Weighted cluster bounds for the ionic Hubbard model on a two-dimensional net with triangles, 10-rings and four sites per cell at n = 5/4

Spin-½ electrons move on an infinite two-dimensional lattice with sites A, B, C and D in each cell. Each cell's bonds, with the far end's cell offset in brackets, are of five types:
  α: A–B
  β: A–C, C–A(1,1)
  γ: B–C, C–B(1,1)
  δ: B–D
  ζ: D–D(1,0)
Coordination numbers are 3 for A and D, and 4 for B and C.

  H = −Σ_bonds t T_ij + Σ_sites [U d_i + ε n_i],

with T_ij = Σ_σ (c†_iσ c_jσ + h.c.), n_i = n_i↑ + n_i↓ and d_i = n_i↑ n_i↓. Here t = 1 and U = 10; ε = 1 on A; ε = −1 on B, C and D. There are n = 5/4 electrons per site, or 5 per cell, and e is the ground-state energy per site. How well do clusters of 2 to 7 sites, and stars, bound e from below?

Bounds are rounded outwards (lower ones down, upper ones up), and levels are rounded down unless marked “about”. Unless stated otherwise, gaps and percentages come from the printed numbers.

Single bonds. Sharing each site's terms equally among its bonds writes H − μ Σ n_i, with μ = 9.5, as a sum of two-site operators h.
  α, 1 per cell (1 = A, 2 = B): h = −T_12 + (10/3) d_1 + 2.5 d_2 − (17/6) n_1 − 2.625 n_2. With N = 0 to 4 electrons the lowest levels are 0, −131/48 − (1/48)√2329 ≥ −3.7346, −6.4775, −253/48 − 0.0625√281 ≥ −6.3186 and −61/12.
  β, 2 per cell (1 = A, 2 = C): the same h as α.
  γ, 2 per cell (1 = B, 2 = C): h = −T_12 + 2.5(d_1 + d_2) − 2.625(n_1 + n_2). The levels are 0, −3.625, −4 − 0.25√89 ≥ −6.3585, −6.375 and −5.5.
  δ, 1 per cell (1 = B, 2 = D): h = −T_12 + 2.5 d_1 + (10/3) d_2 − 2.625 n_1 − 3.5 n_2. The levels are 0, −3.0625 − 0.0625√305 ≥ −4.1541, −7.1530, −301/48 − (1/48)√2305 ≥ −7.2711 and −77/12.
  ζ, 1 per cell (1 = D, 2 = D): h = −T_12 + (10/3)(d_1 + d_2) − 3.5(n_1 + n_2). The levels are 0, −4.5, −16/3 − (1/3)√61 ≥ −7.9368, −49/6 and −22/3.
A cell has ⟨Σ n_i⟩ = 5, so e ≥ [−6.4775 + 2 × (−6.4775) + 2 × (−6.375) − 7.2711 − 8.1667 + 9.5 × 5]/4 ≥ −0.0301.

Stars. Give each site its own terms, with μ = 8, and half of each of its bonds. Its neighbours then enter through a single orbital 2, with hopping ½√(Σt²).
  A: Σt² = 3 × 1², so h = −√0.75 T_12 + 10 d_1 − 7 n_1, with lowest level −7.6123 at N = 2.
  B: Σt² = 4 × 1², so h = −T_12 + 10 d_1 − 9 n_1, with lowest level −10.1344 at N = 2.
  C: Σt² = 4 × 1², so h = −T_12 + 10 d_1 − 9 n_1, with lowest level −10.1344 at N = 2.
  D: Σt² = 3 × 1², so h = −√0.75 T_12 + 10 d_1 − 9 n_1, with lowest level −9.9288 at N = 2.
So e ≥ [−7.6123 − 10.1344 − 10.1344 − 9.9288 + 8 × 5]/4 ≥ 0.5475.

Upper bounds come from trial states. Uncorrelated sites, filled at random so as to minimize just the on-site terms, have energy 1.75. A Hartree–Fock state in a doubled cell (local spins up to 0.47, a net spin of 0.10 per site, densities that differ by up to 0.20 on equivalent sites) gives e ≤ 1.1492. Separate strips holding 13/14 of the bonds, in matrix-product states of bond dimension 120, give e ≤ 1.0730. A gap is the distance from a lower bound to 1.0730, relative to the energy 1.75 − 1.0730 = 0.6770 gained over the uncorrelated sites.

Anderson's clusters. Averaging a ground state over the lattice's symmetries keeps its energy and gives equivalent terms equal means. So if a cluster operator h has the same total coefficient, for each type of term, as one cell of H − μ Σ n_i, then 4e − 5μ = ⟨h⟩, which is at least the lowest level λ of h over all sectors of particle number and Sᶻ. Each bound has its own best μ, and a cluster's means refer to a mixture of the lowest states of h with the right density. Several clusters (I, II, …) may share h, and then their λ add. In equal sharing, each of them counts once for every symmetric copy that it has per cell. The table gives the lower bound on e when each total is shared equally, and when the shares are optimized. Sites are named by position, so B10 is site B of cell (1,0).
row | sites | shape | bonds | largest sector | equal weights | optimized | gap | seconds
(a) | A00 B00 C00; B00 D00 D10 | triangle; path | 1α 1β 1γ; 1δ 1ζ | 9 | 0.5877 | 0.6080 | 69% | 0.1
(b) | A00 B00 C00 D00; A00 B00 D00 D10 | triangle, one dangling site; path | 1α 1β 1γ 1δ; 1α 1δ 1ζ | 36 | 0.4757 | 0.6321 | 65% | 0.2
(c) | A00 B00 C00 D00; D00 B10 D10 D20 | triangle, one dangling site; star | 1α 1β 1γ 1δ; 1δ 2ζ | 36 | 0.6438 | 0.7035 | 55% | 0.2
(d) | A00 B00 C00 D00 D10 | triangle, two dangling sites | 1α 1β 1γ 1δ 1ζ | 100 | 0.7062 | 0.7120 | 53% | 0.1
(e) | C00 D01 A11 B11 C11 D11 | two triangles, two dangling sites | 1α 2β 2γ 1δ 1ζ | 400 | 0.8119 | 0.8152 | 38% | 0.2
(f) | C00 B01 D01 A11 B11 C11 D11 | two triangles, three dangling sites | 1α 2β 2γ 2δ 1ζ | 1225 | 0.7593 | 0.8175 | 38% | 0.9
(g) | C00 D01 A11 B11 C11 D11 D21 | two triangles, three dangling sites | 1α 2β 2γ 1δ 2ζ | 1225 | 0.8361 | 0.8519 | 33% | 0.9
With equal weights (b) and (f) each lose to some smaller cluster.

Number the sites as listed, from 1. Row (a) has bonds α 12, β 13, γ 23 in I and δ 12, ζ 23 in II. Its optimized weights, at μ = 8.08, round to
  h on I = −T_12 − 2 T_13 − 2 T_23 + 10 d_1 + 6.26 d_2 + 10 d_3 − 7.08 n_1 − 6.04 n_2 − 9.08 n_3.
  h on II = −T_12 − T_23 + 3.74 d_1 + 7.69 d_2 + 2.31 d_3 − 3.04 n_1 − 7.18 n_2 − 1.9 n_3.
With 0, 1, 2, … electrons the lowest levels are about 0.00, −11.27, −20.09, −24.495, −24.494, −22.31, −18.14 on I; 0.00, −7.58, −11.28, −13.30, −13.473, −12.45, −10.50 on II. The proved minima give e ≥ [−24.4954 − 13.4734 + 8.08 × 5]/4 = 0.6078. A separate certificate, not shown, has less rounded coefficients, and its own minima over all particle numbers give 0.6080.

Row (d) has bonds α 12, β 13, γ 23, δ 24, ζ 45. Its optimized weights, at μ = 8.64, round to
  h = −T_12 − 2 T_13 − 2 T_23 − T_24 − T_45 + 10 d_1 + 10 d_2 + 10 d_3 + 6.88 d_4 + 3.12 d_5 − 7.64 n_1 − 9.64 n_2 − 9.64 n_3 − 6.63 n_4 − 3.01 n_5.
The levels are about 0.00, −12.64, −23.23, −30.29, −36.34, −39.63, −40.353, −40.350, −39.15, −36.74, −33.12. The proved minimum gives e ≥ [−40.3527 + 8.64 × 5]/4 ≥ 0.7118. A separate certificate with less rounded coefficients gives 0.7120.

Row (e) has bonds α 34, β 13 35, γ 14 45, δ 46, ζ 26. Its optimized weights, at μ = 8.11, round to
  h = −T_34 − 2(T_13 + T_35)/2 − 2(T_14 + T_45)/2 − T_46 − T_26 + 10 d_3 + 10 d_4 + 10(d_1 + d_5)/2 + 3.76 d_2 + 6.24 d_6 − 7.11 n_3 − 9.11 n_4 − 9.11(n_1 + n_5)/2 − 3.36 n_2 − 5.75 n_6.
The levels are about 0.00, −10.32, −18.53, −24.58, −29.11, −33.26, −36.82, −37.289, −37.289, −36.48, −34.99, −32.48, −28.88. The proved minimum gives e ≥ [−37.2894 + 8.11 × 5]/4 ≥ 0.8151. A separate certificate with less rounded coefficients gives 0.8152.

Row (g) has bonds α 34, β 13 35, γ 14 45, δ 46, ζ 26 67. In its certificate, at μ = 7.85, h is the sum over rows of the coefficient times the average of the operators.
operators | equal share | mean at equal shares (uncertified) | optimized coefficient, rounded
d_i on D, total 10:
  d_2, d_7 | 2/3 | 0.33 | 3.26
  d_6 | 1/3 | 0.36 | 6.74
n_i on D, total −8.85:
  n_2, n_7 | 2/3 | 1.32 | −2.68
  n_6 | 1/3 | 1.32 | −6.17
The terms that leave no choice add −T_34 − 2(T_13 + T_35)/2 − 2(T_14 + T_45)/2 − T_46 − (T_26 + T_67)/2 + 10 d_3 + 10 d_4 + 10(d_1 + d_5)/2 − 6.85 n_3 − 8.85 n_4 − 8.85(n_1 + n_5)/2.
The levels are about 0.00, −10.09, −18.12, −24.25, −28.55, −32.55, −34.30, −35.54, −35.842, −35.842, −35.51, −34.68, −33.30, −30.65, −26.80. The proved minimum gives e ≥ [−35.8424 + 7.85 × 5]/4 = 0.8519. Equal weights let ⟨d_6⟩ exceed ⟨d_2⟩ by 0.03, and the optimum brings both to about 0.35.

Reweighting (g) gains 0.0158, or 6.7% of its gap at equal weights. By the unrounded bounds of separate runs, reweighting only d_i gives 2% of that gain and only n_i gives under 1%.

The gap 0.2211 of (g) splits among the terms of H by the difference of their uncertified means:
term | coefficient per site | mean in the bound | in the best trial state | part of the gap
T_ij on α bonds | −0.25 | 0.293 | 0.410 | −0.029
T_ij on β bonds | −0.5 | 0.592 | 0.335 | 0.129
T_ij on γ bonds | −0.5 | 0.765 | 0.570 | 0.098
T_ij on δ bonds | −0.25 | 0.597 | 0.774 | −0.044
T_ij on ζ bonds | −0.25 | 0.946 | 0.371 | 0.144
d_i on A | 2.5 | 0.101 | 0.097 | −0.010
d_i on B | 2.5 | 0.287 | 0.355 | 0.170
d_i on C | 2.5 | 0.346 | 0.315 | −0.078
d_i on D | 2.5 | 0.347 | 0.281 | −0.165
n_i on A | 0.25 | 1.077 | 1.088 | 0.003
n_i on B | −0.25 | 1.265 | 1.337 | −0.018
n_i on C | −0.25 | 1.330 | 1.306 | 0.006
n_i on D | −0.25 | 1.328 | 1.268 | 0.015

Result: 0.8519 ≤ e ≤ 1.0730, a gap of 33%. The lower bound comes from row (g), as worked above. The best mean-field energy found, 1.1492, is too high by 0.0762 to 0.2973.